Electrons at fillings 1/9, 2/7 and 1/2 of the n = 1 Landau level, above a metal gate

Spin-polarized electrons on the infinite plane are confined to the n = 1 Landau level, with ν particles per flux quantum. Lengths are in magnetic lengths ℓ, and energies in e²/ℓ. A metal plane at distance 1 gives each charge an opposite image. The pair potential is v(r) = 1/r − 1/√(r² + 4), with transform v̂(k) = 2π(1 − exp(−2k))/k. The level's form factor is F = 1 − (1/2)x, with x = k². We bound ε, the least interaction energy per particle less the uniform mean field, in this projected model.

Bounds are rounded outwards: lower ones and their terms down, and upper ones (the trial states' energies) up. Gaps and percentages come from the printed numbers.

The guiding centres Rⱼ have a structure factor s = ⟨|Σⱼ exp(ik·Rⱼ)|²⟩/N ≥ 0, averaged over angles and without the mean density's peak. Write x = k² and [f] = ∫s f exp(−x/2) dx. A particle has on average aₘ = 2ν − 2(−1)ᵐ + [Lₘ] ≥ 0 partners of relative angular momentum m, with Laguerre's Lₘ(x). The statistics make aₘ = 0 for even m. With U = (1 − (1/2)x)² v̂/(4π), ε = ε₀ + [U]/2, where ε₀ = −½∫U exp(−x/2) dx = −0.297872, rounded down. Since s ≥ 0, any W ≤ U has [W] ≤ [U]. A certificate is a W whose moment the constraints bound from below. Interval arithmetic proves each inequality for all x > 0.

Those are the pair constraints. For three-fermion operators O, ⟨O†O + OO†⟩ ≥ 0 gives matrix conditions on the same unknowns. T2 is for a pair with odd m and a hole with angular momentum j about it, up to some m + j. Its diagonal is aₘ/4 + [ψ] ≥ 1, where ψ = 2(i!/(i + l)!) xˡ Lᵢ⁽ˡ⁾(x)² exp(−x/2), i = min(m, j) and l = |m − j|. T1 is for three particles, up to some total angular momentum, and starts with 3a₁ + a₃ ≥ 16 − 16/(3ν).

ν = 1/9.
W = 0.2207L₀ + 0.0788L₁ + 0.1468L₂ + 0.0425L₃ + 0.0149L₄ + 0.0051L₅ = 0.5088 − 0.585x + 0.4147x²/2 − 0.1531x³/6 + 0.0404x⁴/24 − 0.0051x⁵/120 ≤ U

x | 0.5 | 1.1 | 2 | 4.9 | 7 | 12.9
U | 0.3010 | 0.0847 | 0 | 0.4692 | 1.175 | 4.132
W | 0.2651 | 0.0846 | −0.0104 | 0.4691 | 1.149 | 4.124

So [W] = 0.512 − 1.0176ν + 0.0788a₁ + 0.0425a₃ + 0.0051a₅, and ε ≥ −0.297872 + 0.199466 = −0.098406.

ν = 2/7.
W = 0.1063L₀ + 0.0042L₁ + 0.0985L₂ + 0.0136L₃ = 0.2226 − 0.242x + 0.1393x²/2 − 0.0136x³/6 ≤ U

x | 0.5 | 1 | 2.2 | 4 | 8.5 | 15
U | 0.3010 | 0.1081 | 0.0032 | 0.2454 | 1.806 | 5.452
W | 0.1187 | 0.0480 | 0.0032 | 0.2239 | 1.806 | 4.614

So [W] = 0.374 − 0.4452ν + 0.0042a₁ + 0.0136a₃, and ε ≥ −0.29788 + 0.12340 = −0.17448.

ν = 1/2. Use T2 for m = 1 and j = 2, with ψ = x(2 − x)² exp(−x/2). The optimum with pair constraints alone violates it, with a₁/4 + [ψ] = 0.700.
W = 0.1113L₀ + 0.0229L₁ + 0.0899L₂ + 0.0073L₃ + 0.0364ψ = 0.2314 − 0.2246x + 0.1118x²/2 − 0.0073x³/6 + 0.0364ψ ≤ U

x | 0.5 | 1 | 1.6 | 4 | 7 | 12.1
U | 0.3010 | 0.1081 | 0.0146 | 0.2454 | 1.175 | 3.662
W | 0.1648 | 0.0836 | 0.0143 | 0.2284 | 1.173 | 3.649

So [W] ≥ 0.17153 + 0.0027a₃ + 0.0364(a₁/4 + [ψ] − 1) + 0.0046(3a₁ + a₃ − 16/3), and ε ≥ −0.29788 + 0.08576 = −0.21212.

Upper bounds come from Hartree–Fock states. Uniform occupation gives νε₀, and each density wave adds its direct energy less its exchange. Each crystal starts as named and is iterated towards self-consistency, which changes its pattern where marked. One crystal that converged poorly is left out.

State | ν = 1/9 | ν = 2/7 | ν = 1/2
uniform occupation | −0.03309 | −0.0851 | −0.1489
stripes | −0.07416 (period 5.8) | −0.1380 (period 4.9) | −0.1895 (period 5)
triangular Wigner crystal | −0.08629 | −0.1477 | −0.1826
triangular crystal of 2-particle bubbles | −0.08183 (relaxed to a honeycomb) | −0.1351 | −0.1907
triangular crystal of 3-particle bubbles | – | – | −0.1862

Optimized lower bounds follow, first from the pair constraints up to a given m, and last with one group of them left out.

Constraints | ν = 1/9 | ν = 2/7 | ν = 1/2 | Time
s ≥ 0 alone | −0.29788 | −0.2979 | −0.2979 | –
m ≤ 1 | −0.29788 | −0.2979 | −0.2979 | 0.03 s
m ≤ 3 | −0.12084 | −0.1745 | −0.2186 | 0.06 s
m ≤ 5 | −0.09830 | −0.1723 | −0.2185 | 0.05 s
m ≤ 7 | −0.09157 | −0.1715 | −0.2185 | 0.06 s
m ≤ 11 | −0.08831 | −0.1711 | −0.2180 | 0.08 s
m ≤ 15 | −0.08798 | −0.1708 | −0.2176 | 0.1 s
m ≤ 19 | −0.08797 | −0.1707 | −0.2176 | 0.1 s
pairs and T1 to 15 | −0.08797 | −0.1707 | −0.2078 | 0.2 s
pairs and T2 to 4 | −0.08797 | −0.1707 | −0.2114 | 0.1 s
pairs and T2 to 10 | −0.08797 | −0.1655 | −0.2066 | 0.3 s
pairs and T1 to 15 and T2 to 16 | −0.08796 | −0.1631 | −0.2044 | 1.3 s
m ≤ 19 without the statistics' zeros | −0.08798 | −0.1718 | −0.2184 | –
m ≤ 19 without aₘ ≥ 0 | −0.15664 | −0.1844 | −0.2185 | –

With gaps relative to the best trial state's gain over uniform occupation:
At ν = 1/9, −0.08796 ≤ ε ≤ −0.08629 (3.1%); T1 and T2 close 0.60% of the gap that pairs leave.
At ν = 2/7, −0.1631 ≤ ε ≤ −0.1477 (25%); T1 and T2 close 33% of the gap that pairs leave.
At ν = 1/2, −0.2044 ≤ ε ≤ −0.1907 (33%); T1 and T2 close 49% of the gap that pairs leave.

The first amplitudes at the relaxations' optima are uncertified, and 0 means under 0.0005.

m | 1 | 3 | 5 | 7
pseudopotential Vₘ | 0.128 | 0.0785 | 0.0314 | 0.0175
ν = 1/9: aₘ with pair constraints | 0 | 0 | 0 | 0
with T1 and T2 | 0 | 0 | 0 | 0
in the best trial state | 0 | 0.0007 | 0.01 | 0.06
ν = 2/7: aₘ with pair constraints | 0 | 0 | 2.73 | 3.58
with T1 and T2 | 0.23 | 0 | 2.69 | 1.42
in the best trial state | 0.13 | 0.89 | 1.81 | 1.74
ν = 1/2: aₘ with pair constraints | 1.49 | 0 | 5.08 | 1.71
with T1 and T2 | 1.51 | 0.88 | 3.18 | 2.14
in the best trial state | 1.46 | 1.64 | 2.28 | 2.47